Spin-3/2 Ising model on the ABC-stacked triangular lattice, with J₁, J₂, J₃, h and D

The infinite ABC-stacked triangular lattice consists of the integer points (x, y, z) with x − y ≡ z mod 3, with metric R² = x² + xy + y² + 4z². Each site has a doubled spin S = ±1 or ±3, and H = Σ J SᵢSⱼ + Σ D Sᵢ² − Σ h Sᵢ, counting each pair once, with couplings labelled by symmetry class.

class | R² | example | pairs per site
1 | 3 | (0,0,0) to (1,1,0) | 3
2 | 5 | (0,0,0) to (1,0,1) | 3
3 | 8 | (0,0,0) to (0,2,1) | 3

Bound the ground-state energy per site, E₀, for (J₁, J₂, J₃, h, D) = (6, 5, 1, 170, 14), (10, 10, 5, 319, 30), (10, 5, 2, 80, 19) and (5, 3, 1, 9, 8).

With spatial averages M = ⟨S⟩, Q = ⟨S²⟩ and C = ⟨SᵢSⱼ⟩, the energy per site is E = 3J₁C₁ + 3J₂C₂ + 3J₃C₃ − hM + DQ. An inequality that holds in every state of a small cluster can be averaged over all the cluster's symmetry images. That makes it a linear constraint on these moments in any configuration, periodic or not. Below, a, b, c, … are the values on a cluster's sites, in order, and brackets give the classes of their pairs. Each step adds a constraint that the last optimum violates, and minimizes E again. The steps were picked from a wider search, with the final certificate known.

For (6, 5, 1, 170, 14), E = −170M + 14Q + 18C₁ + 15C₂ + 3C₃. Term by term, E ≥ −820 at the moments (M, Q, C₁, C₂, C₃) = (3, 1, −9, −9, −9).
On the site a (0,0,0), ⟨(a−2)²⟩ = 4 − 4M + Q ≥ 1, as the sum is odd, so L₁ = 3 − 4M + Q ≥ 0. It was −8 at the last optimum; now linear programming gives E ≥ −708 at (3, 9, −9, −9, −9).
On (0,0,0), (1,1,0) [in class 1], (a+b−3)² ≥ 1 gives L₂ = 4 − 6M + Q + C₁ ≥ 0. It was −14; now E ≥ −456 at (3, 9, 5, −9, −9).
On (0,0,0), (1,0,1) [in class 2], (a+b−3)² ≥ 1 gives L₃ = 4 − 6M + Q + C₂ ≥ 0. It was −14; now E ≥ −934/3 at (2/3, 9, −9, −9, −9).
On the sites of L₃, (a+b−1)² ≥ 1 gives L₄ = −2M + Q + C₂ ≥ 0. It was −4/3; now E ≥ −302 at (1, 9, −7, −7, −9).
On (0,0,0), (0,2,1) [in class 3], (a+b−3)² ≥ 1 gives L₅ = 4 − 6M + Q + C₃ ≥ 0. It was −2; now E ≥ −296 at (1, 9, −7, −7, −7).
On the equilateral triangle a (2,−1,0), b (0,0,0), c (1,1,0) [all pairs in class 1], (a+b+c−6)² ≥ 1 gives L₆ = 35 − 36M + 3Q + 6C₁ ≥ 0. It was −16; now E ≥ −248 at (1, 9, −13/3, −7, −7).
On the tetrahedron a (2,−1,0), b (0,0,0), c (1,1,0), d (1,0,1) [ab, ac, bc in class 1; ad, bd, cd in 2], ⟨(a+b+c+d−7)²⟩ = 49 − 56M + 4Q + 6C₁ + 6C₂ ≥ 1, so L₇ = 24 − 28M + 2Q + 3C₁ + 3C₂ ≥ 0. It was −20; now E ≥ −458/3 at (−2/9, 11/3, −9, −95/27, −9).
On a (0,0,0), b (1,1,0), c (−1,2,0), d (1,0,1), e (0,2,1) [ab, ac, bc, de in 1; ad, bd, be, ce in 2; ae, cd in 3], ⟨(a+b+c+d+e−8)²⟩ = 64 − 80M + 5Q + 8C₁ + 8C₂ + 4C₃ ≥ 1, so L₈ = 63 − 80M + 5Q + 8C₁ + 8C₂ + 4C₃ ≥ 0. It was −1000/27; now E ≥ −140 at (5/3, 11/3, 7/3, 25/9, 25/9).
The certificate is E + 140 = 2L₁ + (3/2)L₂ + (1/4)L₆ + 3L₇ + (3/4)L₈, in which no term is negative. From above, a search of periodic cells suggests S = +3 where y ≡ 0 mod 3; otherwise S = +1 (3-site cell). Per cell SᵢSⱼ sums to 21 over 9, 25 over 9 and 25 over 9 pairs, which matches the optimum, so E₀ = −140.
Relative to the ordering energy (a uniformly random configuration’s energy minus this one’s), 70 + 140 = 210, the gap went 324%, 270%, 150%, 82%, 77%, 74%, 51%, 6.0%, 0, and dropping one constraint reopens it to 0.36% (L₁), 0.95% (L₂), 1.9% (L₆), 10% (L₇) or 6.0% (L₈). For general couplings the multipliers are (h − 18J₁ − 10J₂ − 4J₃)/4 on L₁, (12J₁ + 8J₂ + 5J₃ − h + 4D)/2 on L₂, (h − 6J₁ − 14J₂ − 5J₃ − 4D)/12 on L₆, J₂ − 2J₃ on L₇ and 3J₃/4 on L₈. Varying J₂ alone, the proof holds for 37/8 ≤ J₂ ≤ 73/14.

For (10, 10, 5, 319, 30), E = −319M + 30Q + 30C₁ + 30C₂ + 15C₃. With L₁ to L₈, E ≥ −238 at (1, 23/15, 7/15, 7/15, 7/15).
On the octahedron a (0,0,0), b (1,1,0), c (−1,2,0), d (1,0,1), e (−1,1,1), f (0,2,1) [ab, ac, bc, de, df, ef in 1; ad, ae, bd, bf, ce, cf in 2; af, be, cd in 3], ⟨(a+b+c+d+e+f−9)²⟩ = 81 − 108M + 6Q + 12C₁ + 12C₂ + 6C₃ ≥ 1, so L₉ = 40 − 54M + 3Q + 6C₁ + 6C₂ + 3C₃ ≥ 0. It was −12/5; now E ≥ −691/3 at (4/3, 7/3, 5/3, 5/3, 5/3).
The certificate is E + 691/3 = 4L₁ + (11/2)L₂ + (11/2)L₃ + (11/4)L₅ + (49/12)L₉. Take S = +3 where 2x + z ≡ 0 mod 6; otherwise S = +1 (6-site cell). Per cell SᵢSⱼ sums to 30 over 18, 30 over 18 and 30 over 18 pairs, which matches the optimum, so E₀ = −691/3.
Relative to the ordering energy, 150 + 691/3 = 1141/3, the gap went 2.0%, 0, and dropping one constraint reopens it to 0.28% (L₁), 0.96% (L₂), 0.64% (L₃), 0.96% (L₅) or 2.0% (L₉). The simpler choice of S = +3 at (0,0,0); otherwise S = +1, with periods (1,0,1), (3,−2,−1), (1,2,−1) (4-site cell) has moments (3/2, 3, 2, 7/3, 2), so the certificate's nonzero term is L₃ = 1/3, and it lies (11/2)·(1/3) = 11/6 above the lower bound.

For (10, 5, 2, 80, 19), E = −80M + 19Q + 30C₁ + 15C₂ + 6C₃. With L₁ to L₉, E ≥ −5620/21 at (−22/21, 1, −9, −65/21, −9).
On the sites of L₂, (a+b−1)² ≥ 1 gives L₁₀ = −2M + Q + C₁ ≥ 0. It was −124/21; now E ≥ −457/2 at (−17/12, 37/6, −9, −9, −9).
On the sites of L₆, (a+b+c−2)² ≥ 1 gives L₁₁ = 1 − 4M + Q + 2C₁ ≥ 0. It was −31/6; now E ≥ −1088/7 at (−22/21, 145/21, −127/21, −9, −9).
On (0,0,0), (1,1,0), (1,0,1) [ab in 1; ac, bc in 2], (a+b+c−2)² ≥ 1 gives L₁₂ = 3 − 12M + 3Q + 2C₁ + 4C₂ ≥ 0. It was −248/21; now E ≥ −128 at (−2, 9, −9, −9, −9).
On the sites of L₉, ⟨(a+b+c+d+e+f−3)²⟩ = 9 − 36M + 6Q + 12C₁ + 12C₂ + 6C₃ ≥ 1, so L₁₃ = 4 − 18M + 3Q + 6C₁ + 6C₂ + 3C₃ ≥ 0. It was −68; now E ≥ −53/3 at (5/6, 1, 2/3, 2/3, 0).
On the sites of L₅, (a+b−1)² ≥ 1 gives L₁₄ = −2M + Q + C₃ ≥ 0. It was −2/3; now E ≥ −52/3 at (2/3, 1, 1/3, 1/3, 1/3).
The certificate is E + 52/3 = 3L₄ + (37/4)L₁₁ + (1/4)L₁₂ + (11/6)L₁₃ + (1/2)L₁₄. Take S = −1 where 2x + z ≡ 0 mod 6; otherwise S = +1 (6-site cell). Per cell SᵢSⱼ sums to 6 over 18, 6 over 18 and 6 over 18 pairs, which matches the optimum, so E₀ = −52/3.
Relative to the ordering energy, 95 + 52/3 = 337/3, the gap went 223%, 188%, 123%, 99%, 0.30%, 0, and dropping one constraint reopens it to 35% (L₁₁), 0.20% (L₁₂), 99% (L₁₃) or 0.30% (L₁₄). Dropping just L₄ costs nothing. For general couplings the multipliers are 3J₁ + 3J₂ − h + 2D on L₄, (12J₁ − 6J₂ − 6J₃ − h + 4D)/8 on L₁₁, (3h − 12J₁ − 6J₂ − 6J₃ − 4D)/8 on L₁₂, (6J₁ + 6J₂ + 6J₃ − h)/12 on L₁₃ and (6J₃ + h − 6J₁ − 6J₂)/4 on L₁₄. Varying h alone, the proof holds for 238/3 ≤ h ≤ 83.

For (5, 3, 1, 9, 8), E = −9M + 8Q + 15C₁ + 9C₂ + 3C₃. With L₁ to L₁₄, E ≥ −334/3 at (−3, 7/3, −23/3, −23/3, 9).
On the sites of L₂, (a+b+1)² ≥ 1 gives L₁₅ = 2M + Q + C₁ ≥ 0. It was −34/3; now E ≥ −52 at (−5/3, 9, −17/3, −9, 9).
On the sites of L₆, (a+b+c)² ≥ 1 gives L₁₆ = −1 + 3Q + 6C₁ ≥ 0. It was −8; now E ≥ −46 at (−7/3, 9, −13/3, −9, 7/3).
On the sites of L₇, ⟨(a+b+c+d−1)²⟩ = 1 − 8M + 4Q + 6C₁ + 6C₂ ≥ 1, so L₁₇ = −4M + 2Q + 3C₁ + 3C₂ ≥ 0. It was −38/3; now E ≥ −34 at (−3, 9, −3, −7, −25/3).
On the sites of L₇, ⟨(a+b+c+d+1)²⟩ = 1 + 8M + 4Q + 6C₁ + 6C₂ ≥ 1, so L₁₈ = 4M + 2Q + 3C₁ + 3C₂ ≥ 0. It was −24; now E ≥ −119/13 at (−16/13, 9, −13/3, −1/39, −9).
On the sites of L₉, ⟨(a+b+c+d+e+f−1)²⟩ = 1 − 12M + 6Q + 12C₁ + 12C₂ + 6C₃ ≥ 1, so L₁₉ = −2M + Q + 2C₁ + 2C₂ + C₃ ≥ 0. It was −244/39; now E ≥ 1 at (0, 1, −1/3, −1/3, 1/3).
The certificate is E − 1 = L₁₆ + (7/8)L₁₇ + (1/8)L₁₈ + 3L₁₉. Take S = −1 where y + 2z ≡ 0, 1 mod 4; otherwise S = +1 (4-site cell). Per cell SᵢSⱼ sums to −4 over 12, −4 over 12 and 4 over 12 pairs, which matches the optimum, so E₀ = 1.
Relative to the ordering energy, 40 − 1 = 39, the gap went 288%, 136%, 121%, 90%, 26%, 0, and dropping one constraint reopens it to 23% (L₁₆), 6.0% (L₁₇), 6.0% (L₁₈) or 26% (L₁₉). The simpler choice of S = −1 where y ≡ 0 mod 3; otherwise S = +1 (3-site cell) has moments (1/3, 1, −1/3, 1/9, 1/9), so the certificate's nonzero term is L₁₈ = 8/3, and it lies (1/8)·(8/3) = 1/3 above the lower bound.

The searches whose results were kept took 0.3 s.